BHe⁶⁺ at a bond length of 0.4: a lower bound from the local energy, built term by term

An electron moves around two fixed nuclei on the z axis: A, of charge 5, at z = −0.2, and B, of charge 2, at z = 0.2. The boron nucleus is A, not B. The electron's distances are a from A and b from B. E is the ground-state energy. In atomic units, without the constant Coulomb energy between A and B,
  H = −∇²/2 + V, with V = −5/a − 2/b.
A large variational calculation gives E ≈ −17.5588 (computed), and the continuum starts at 0. The task is to prove a lower bound without a basis set.

The configurations are |a − b| ≤ 0.4 ≤ a + b. Let c = (a² + b² − 0.16)/(2ab), the cosine of the angle between the directions to A and B. The lowest state is unique and has no nodes, so it is a function of a and b. With Δ = ∇²,
  |∇a|² = 1, |∇b|² = 1, ∇a·∇b = c, Δa = 2/a, Δb = 2/b.

The local energy of φ = exp(−S) is
  W = Hφ/φ = V + ΔS/2 − |∇S|²/2.
For any state ψ of this form, integration by parts gives ⟨ψ|H − W|ψ⟩ = ∫|∇ψ − ψ∇φ/φ|²/2 ≥ 0, so E ≥ inf W (Barta's inequality). Here S must be finite inside the region. It may have cusps, but no kink across a surface, which would add a delta function to W. W is concave in the coefficients of S, so optimizing them is a convex problem with one constraint for each configuration, and only a few constraints are active. Adding a multiple of f to S changes W at the rate Δf/2 − ∇S·∇f. It can raise the best bound by at most its coefficient times the sum of these rates, weighted by the active constraints' Lagrange multipliers. Limits are for ε → 0⁺. Where W diverges, the constraint is that its leading coefficient is not negative, and the rates are those of that coefficient. The rates use the printed coefficients. Multipliers and optimized values are only computed. The multipliers add up to 1, apart from those where W diverges, and negligible ones are left out. “Proved” means that W ≥ the bound, with its denominators cleared, was verified rigorously for all configurations by Bernstein subdivision. Proved bounds are rounded down, and the gaps and their percentages come from the bounds and E as printed.

Start with S = αa + βb, for which
  W = (α − 5)/a + (β − 2)/b − α²/2 − β²/2 − αβc.
With β = 2 and α = 5, E ≥ −24.5 is proved, which leaves a gap of 6.9 to the computed E.
At the optimum, the active constraints are:
  (1) a = 0.5, b = 0.9 (on the axis, on the side of A): W = −α²/2 − αβ − β²/2 + 2α + 10β/9 − 110/9, multiplier 1
  (2) a = 0.4 + ε, b = ε (at B): εW → β − 2, multiplier 5.9
  (3) a = ε, b = 0.4 + ε (at A): εW → α − 5, multiplier 5
Constraint (1) lies on a = b − 0.4, where
  W = (β − 2)/b − (α + β)²/2 + 5(α − 5)/(5b − 2).

Each new term comes from a scan of simple ones, with constants sized from the variational wave function. Every candidate in turn is added, with all the coefficients roughly optimized, and one is picked by how much of the gap it closes, with a penalty for a long Δf. The other candidates shown are sampled afterwards, favouring those that gain, but leaving out any that beat it or nearly tie. Pairs of the candidates shown are tried too, though some may be skipped. A pair is kept only if it looks clearly better than those tried that include the term picked and have no tiny coefficient. The search also tries dropping a term that it added earlier, or changing any constant in it. These tries are reported only when they are adopted.

Round 1. About 45 candidates are tried for a term γf, including these:
  f = (a − b)⁶, Δf = 12(a − b)⁵/a − 12(a − b)⁵/b + 60(1 − c)(a − b)⁴.
  f = a/(a + b), Δf = 2/(a(a + b)) − 2(2 + c)/(a + b)² − 2a/(b(a + b)²) + 4a(1 + c)/(a + b)³.
  f = ln(0.9 − a + b), Δf = −2/(a(0.9 − a + b)) + 2/(b(0.9 − a + b)) + 2(c − 1)/(0.9 − a + b)².
  f = ln(0.3 + a²), Δf = 6/(0.3 + a²) − 4a²/(0.3 + a²)².
  f = ln(0.1 + a²), Δf = 6/(0.1 + a²) − 4a²/(0.1 + a²)².
  f = ln(1.4 + a − b), Δf = 2/(a(1.4 + a − b)) − 2/(b(1.4 + a − b)) + 2(c − 1)/(1.4 + a − b)².
One more from the sample is left out, because its weighted sum of rates is unreliable.
With all the coefficients optimized again:
  f | rates at (1), (2), (3) | weighted sum | best γ | bound
  (a − b)⁶ | −0.055, −0.061, −0.061 | −0.72 | −13 | −20.5
  a/(a + b) | −1.1, −2.5, 2.5 | −3.4 | no gain (meaning under about 1% of what is left to gain)
  ln(0.9 − a + b) | −0.68, 2, −0.77 | 7.3 | 1.7 | −17.9
  ln(0.3 + a²) | −8.9, 0, 0 | −8.9 | no gain
  ln(0.1 + a²) | −16, 0, 0 | −16 | no gain
  ln(1.4 + a − b) | 0.89, −0.56, 1 | 2.6 | 3.7 | −18.9
Keep ln(0.9 − a + b), so that S = αa + βb + γ ln(0.9 − a + b).
With γ = 1.66, β = −0.77 and α = 6.35, E ≥ −17.9 is proved, which leaves a gap of 0.34.
At the optimum, the active constraints are:
  (1) a = 0.16, b = 0.459 (on the side of A): multiplier 0.66
  (2) a = 0.393, b = 0.224 (on the side of B): multiplier 0.34

Round 2. About 45 candidates are tried for a term δf, including these:
  f = a²/(0.3 + a), Δf = 6/(0.3 + a) − 6a/(0.3 + a)² + 2a²/(0.3 + a)³.
  f = b²/(1 + b), Δf = 6/(1 + b) − 6b/(1 + b)² + 2b²/(1 + b)³.
  f = ln(0.3 + a + b), Δf = 2/(a(0.3 + a + b)) + 2/(b(0.3 + a + b)) − 2(1 + c)/(0.3 + a + b)².
  f = ln(a² + b²), Δf = 12/(a² + b²) − 4a²/(a² + b²)² − 4b²/(a² + b²)² − 8abc/(a² + b²)².
  f = b²/(0.2 + b²), Δf = −10(5b² − 3)/(1 + 5b²)³.
  f = a²/(1 + a), Δf = 6/(1 + a) − 6a/(1 + a)² + 2a²/(1 + a)³.
  f = a/(1 + b), Δf = 2/(a(1 + b)) − 2a/(b(1 + b)²) − 2c/(1 + b)² + 2a/(1 + b)³.
With all the coefficients optimized again:
  f | rates at (1), (2) | weighted sum | best δ | bound
  a²/(0.3 + a) | 1.5, −1.3 | 0.55 | 0.12 | −17.83
  b²/(1 + b) | −0.22, 1.2 | 0.26 | 0.37 | −17.83
  ln(0.3 + a + b) | −1.9, −1.5 | −1.8 | −0.15 | −17.64
  ln(a² + b²) | −5.4, −5.3 | −5.4 | −0.020 | −17.79
  b²/(0.2 + b²) | −2.4, 3.4 | −0.43 | −0.12 | −17.86
  a²/(1 + a) | 0.89, −0.56 | 0.40 | 0.26 | −17.82
  a/(1 + b) | 0.55, −2.0 | −0.32 | −0.58 | −17.72
Keep ln(0.3 + a + b), so that S = αa + βb + γ ln(0.9 − a + b) + δ ln(0.3 + a + b).
With δ = −0.15, γ = 1.64, β = −0.579 and α = 6.486, E ≥ −17.641 is proved, which leaves a gap of 0.082.
At the optimum, the active constraints are:
  (1) a = 0.46, b = 0.29 (on the side of B): multiplier 0.55
  (2) a = 0.23, b = 0.53 (on the side of A): multiplier 0.33
  (3) a = 0.05, b = 0.35 (between A and B, on the side of A): multiplier 0.12
Constraint (3) lies on a = 0.2 + 0.5ℓ, b = 0.2 − 0.5ℓ for some ℓ, where
  W = 10(7α + 10δ − 35)/(7(2 + 5ℓ)) − 100γ/((2 + 5ℓ)(9 − 10ℓ)) + 10(7β + 10δ − 14)/(7(2 − 5ℓ)) + 100γ/((2 − 5ℓ)(9 − 10ℓ)) − 200γ/(9 − 10ℓ)² − (α − β − 20γ/(9 − 10ℓ))²/2.

Round 3. About 40 candidates are tried for a term ηf, including these:
  f = b²/(0.2 + b²).
  f = ln(0.1 + a² + b²), Δf = 8(23 + 50a² + 50b²)/(1 + 10a² + 10b²)².
  f = a/(1 + b).
  f = b²/(0.1 + b²), Δf = 6/(0.1 + b²) − 14b²/(0.1 + b²)² + 8b⁴/(0.1 + b²)³.
  f = ln(0.5 + a − b), Δf = 2/(a(0.5 + a − b)) − 2/(b(0.5 + a − b)) + 2(c − 1)/(0.5 + a − b)².
  f = ln(0.6 − a + b), Δf = −2/(a(0.6 − a + b)) + 2/(b(0.6 − a + b)) + 2(c − 1)/(0.6 − a + b)².
With all the coefficients optimized again:
  f | rates at (1), (2), (3) | weighted sum | best η | bound
  b²/(0.2 + b²) | −0.69, −3.3, 8.7 | −0.42 | no gain
  ln(0.1 + a² + b²) | −7.0, −7.6, 35 | −2.2 | −0.0077 | −17.634
  a/(1 + b) | −2.14, −0.726, 12.0 | 0.023 | no gain
  b²/(0.1 + b²) | −2.7, −3.0, 7.7 | −1.6 | no gain
  ln(0.5 + a − b) | −4.9, −1.1, −7.6 | −4.0 | −0.0017 | −17.634
  ln(0.6 − a + b) | 3.25, −1.71, −11.9 | −0.20 | −0.23 | −17.602
Keep ln(0.6 − a + b), so that S = αa + βb + γ ln(0.9 − a + b) + δ ln(0.3 + a + b) + η ln(0.6 − a + b).
With η = −0.23, δ = −0.15, γ = 2.01, β = −0.649 and α = 6.5461, E ≥ −17.604 is proved, which leaves a gap of 0.045.
At the optimum, the active constraints are:
  (1) a = 0.238, b = 0.514 (on the side of A): multiplier 0.52
  (2) a = 0.483, b = 0.267 (on the side of B): multiplier 0.34
  (3) a = 0.0625, b = 0.3375 (between A and B, on the side of A): multiplier 0.14
  (4) a = 0.4 + ε, b = ε (at B): εW → β + 2γ + 10δ/7 + 5η − 2, multiplier 0.055

Round 4. About 40 candidates are tried for a term ζf, including these:
  f = (a − b)⁶.
  f = (a − b)², Δf = 12 − 4a/b − 4b/a − 4c.
  f = ln(0.2 + (a − b)²), Δf = 4(a − b)/(a(0.2 + (a − b)²)) − 4(a − b)/(b(0.2 + (a − b)²)) + 4(1 − c)/(0.2 + (a − b)²) + 8(a − b)²(c − 1)/(0.2 + (a − b)²)².
  f = a/(a + b).
  f = a²/(0.3 + a).
  f = ln(0.7 + a − b), Δf = 2/(a(0.7 + a − b)) − 2/(b(0.7 + a − b)) + 2(c − 1)/(0.7 + a − b)².
  f = b²/(0.2 + b²).
With all the coefficients optimized again:
  f | rates at (1), (2), (3), (4) | weighted sum | best ζ | bound
  (a − b)⁶ | 0.052, 0.021, 0.30, −0.061 | 0.073 | 0.24 | −17.588
  (a − b)² | 0.25, −0.32, 1.6, −0.8 | 0.20 | 0.14 | −17.588
  ln(0.2 + (a − b)²) | −0.45, −2.7, −2.3, −2.2 | −1.6 | −0.020 | −17.573
  a/(a + b) | −1.3, −0.49, 22, −2.5 | 2.1 | no gain
  a²/(0.3 + a) | −0.239, −2.25, 5.58, 0 | −0.11 | no gain
  ln(0.7 + a − b) | −0.061, −3.6, −0.63, −0.91 | −1.4 | −0.018 | −17.582
  b²/(0.2 + b²) | −3.1, −0.26, 9.0, 0 | −0.44 | no gain
Keep ln(0.2 + (a − b)²), so that S = αa + βb + γ ln(0.9 − a + b) + δ ln(0.3 + a + b) + η ln(0.6 − a + b) + ζ ln(0.2 + (a − b)²).
With ζ = −0.02, η = −0.17, δ = −0.152, γ = 1.734, β = −0.4423 and α = 6.3375, E ≥ −17.5732 is proved, which leaves a gap of 0.014.

In all, S = 6.3375a − 0.4423b + 1.734 ln(0.9 − a + b) − 0.152 ln(0.3 + a + b) − 0.17 ln(0.6 − a + b) − 0.02 ln(0.2 + (a − b)²)
gives E ≥ −17.5732. The gap is 0.21% of the first one, and 0.082% of the binding energy. Optimized, all the terms give −17.5728, and leaving out one that was added earlier would give:
  without ln(0.9 − a + b): −17.78
  without ln(0.3 + a + b): −17.83
  without ln(0.6 − a + b): −17.601